Temple and Schur bounds for Fe₃ as a sulfide-bridged triangle

Sites 1, 2 are Fe²⁺ (s = 2); site 3 is Fe³⁺ (s = 5/2). H = Σ J Sᵢ·Sⱼ over 3 bonds (model values, cm⁻¹):
J = 200 on 1–3
J = 170 on 2–3
J = 50 on 1–2
Bound E(S), the lowest energy of total spin S, and find the ground state's spin.

Bounds are rounded outwards (lower ones down, upper ones up), and the squared elements w and the terms of Schur's sum are rounded up. Errors and differences come from the printed numbers.

With S(…) summing spins, H is H₀ = 50 S₁·S₂ + 170 S(1,2)·S₃ plus V = 30 S₁·S₃. If S(1,2) has spin a, H₀ has Kambe's levels ε = −60 a(a+1) + 85 S(S+1) − 1043.75. Also 30 S₁·S₃ ≥ −30×2×(5/2 + 1) = −210.

By Weyl, a sector's nth level is at least its nth ε − 210; ρ is this bound for n = 2. Its first Kambe state has ⟨H⟩ = η ≥ E, where each bond of V adds J × projection factors × the dot product of the groups it joins. V's squared elements w to other states follow from 6j symbols, and only nonzero ones are listed. Temple gives E ≥ η − Σw/(ρ − η) if η < ρ. The Schur complement gives E ≥ L if L < ρ and Σ w/(ε − 210 − L) ≤ η − L.

S = 3/2, 4 multiplets: a = 4 at ε = −1925, 3 at −1445, 2 at −1085, 1 at −845.
  η = −1925 + 30×(1/2)×(−25/2) = −2112.5, and ρ = −1655.
  To a = 3 at −1445: w = 30²×135/112 < 1085
  Temple: E ≥ −2112.5 − 1085/457.5 ≥ −2114.88.
  Schur: L = −2114.86 works, as 1085/459.86 ≤ 2.36 ≤ 2.36.

S = 1/2, 2 multiplets: a = 3 at ε = −1700, 2 at −1340.
  η = −1700 + 30×(1/2)×(−10) = −1850, and ρ = −1550.
  To a = 2 at −1340: w = 30²×1 = 900
  Temple: E ≥ −1850 − 900/300 ≥ −1853.00.
  Schur: L = −1852.98 works, as 900/302.98 ≤ 2.971 ≤ 2.98.

Diagonalization certifies −2114.51444 ≤ E(3/2) ≤ −2114.51443. Errors from that upper end, relative to η − E ≈ −2112.5 + 2114.51443 = 2.01443, with Schur and Ritz keeping the lowest Kambe states exactly:
  Weyl: ≥ −2135 (1017%)
  Temple: ≥ −2114.88 (18%)
  1 state: ≥ −2114.86 (17%), ≤ −2112.5 (100%)
  2 states: ≥ −2114.5164 (0.098%), ≤ −2114.501 (0.67%)
  3 states: ≥ −2114.51445 (<0.01%), ≤ −2114.51437 (<0.01%)
Second-order perturbation theory, −2112.5 − 1085/480 ≈ −2114.76, is too low by 12% of η − E.

For other spins Weyl gives E(5/2) ≥ −1710 from a = 4, E(7/2) ≥ −1115 from a = 4, E(9/2) ≥ −350 from a = 4, and no less for the rest. So S = 3/2 is lowest, by between −1852.98 + 2114.51443 = 261.53443 and −1850 + 2114.51444 = 264.51444 cm⁻¹.